A strict-correlation bound on the ground state of five electrons hopping on 7 sites of a square lattice

A finite lattice model has five spin-½ electrons, at most two per site. The sites are A (0,0), B (1,0), C (2,0), D (1,1), E (2,1), F (1,2), G (2,2):

  A B C
    D E
    F G

The Coulomb pair energy 100/r is rounded to w = 100, 71, 50, 45, 35 at squared distances r² = 1, 2, 4, 5, 8. A pair on one site has w = 150. A trap 30r² around D gives the rounded site energies v = A 60, B 30, C 60, D 0, E 30, F 30, G 60. With n_i counting the particles on site i, the Hamiltonian is Ĥ = T + Σ v_i n_i + W, where W is the total repulsion and T hops with amplitude −t = −50 along the bonds AB, BC, BD, CE, DE, DF, EG, FG. E₀ is its lowest eigenvalue.

Bounds are rounded outwards (lower ones down, upper ones up). Gaps come from the printed numbers.

The pair energies are
    A   B   C   D   E   F   G
A 150 100  50  71  45  45  35
B     150 100 100  71  50  45
C         150  71 100  45  50
D             150 100 100  71
E                 150  71 100
F                     150 100
G                         150

Upper bounds. Without hopping, the best configuration (list of occupied sites) is ACDFG, with repulsion 50 + 71 + 45 + 35 + 71 + 45 + 50 + 100 + 71 + 100 = 638 and site energy 210, so E₀ ≤ 848. A trial vector from diagonalizing 735 states of least |S_z| gives E₀ ≤ 536.19, with ⟨n⟩ = A 0.94, B 0.77, C 0.68, D 0.41, E 0.60, F 0.97, G 0.63. Gaps are relative to the 311.81 that hopping gains.

Lower bounds. For any potential u, Ĥ = (T + Σ (v_i + u_i) n_i) + (W − Σ u_i n_i). The first part describes free fermions, and is at least the sum of its lowest filled levels, which are rounded down here. The second is classical, and is at least its minimum over the 266 configurations.
1. Take u = 0. The filled levels sum to −2·96.78 − 2·19.51 + 7.95 = −224.63. The classical minimum is 605, at AACFG. So E₀ ≥ 380.37 (gap 50%).
2. Take u = −v, which leaves bare hopping. The filled levels sum to −2·123.69 − 2·62.62 − 27.96 = −400.58. The classical minimum is 638 + 210 = 848, at ACDFG. So E₀ ≥ 447.42 (gap 28%).
3. Take the mean field of the trial occupations, Σ_{j≠i} w_ij ⟨n_j⟩ + 75⟨n_i⟩, rounded and shifted: u = (0, 77, 36, 122, 80, 28, 32). The filled levels sum to −2·25.64 + 2·18.76 + 55.85 = 42.09. The classical minimum is 711 − 312 = 399, at ACDDG. So E₀ ≥ 441.09 (gap 30%).
4. Maximize over u, which is Kohn–Sham theory with the strictly correlated functional, and round: u = (0, 85, 27, 103, 69, 30, 12). The filled levels sum to −2·34.05 + 2·17.41 + 51.45 = 18.17. The classical minimum is 693 − 227 = 466, at ABCDG (tied with ABCEF, ABCFG, ABDEF, ABEEF, ABEFG, ACDDG and ACDFG). So E₀ ≥ 484.17 (gap 17%).

Before u is rounded, mixtures of the free ground states and of the classical minima share one density, A 1.00, B 0.66, C 0.69, D 0.40, E 0.60, F 0.98, G 0.67 (uncertified). The determinant of the filled levels is itself a trial state, with energy at most 549.6. The gap of 52.02 has two sources: the trial vector lies 10.33 above step 4's sum of levels and 41.69 above its classical minimum. Eight of the vector's likeliest configurations are
configuration | repulsion W | Σu | W − Σu above its minimum | probability
ABCFG | 620 | 154 | 0 | 0.073
ABEFG | 662 | 196 | 0 | 0.060
ABEFF | 698 | 214 | 18 | 0.035
ABCFF | 680 | 172 | 42 | 0.033
ACDFG | 638 | 172 | 0 | 0.031
ABCEF | 677 | 211 | 0 | 0.030
ACEFG | 641 | 138 | 37 | 0.028
ABDEF | 753 | 287 | 0 | 0.028

Changing the hopping, with u optimized anew and each gap relative to that hopping's gain:
t | E₀ ≥, with u = 0 | E₀ ≥, best u | E₀ ≤ | gap
2 | 693.6 | 839.75 | 846.74 | 555%
5 | 686.8 | 821.59 | 840.18 | 238%
20 | 604.1 | 713.27 | 756.03 | 46%
50 | 380.3 | 484.17 | 536.19 | 17%
200 | −810.7 | −702.62 | −645.95 | 3.8%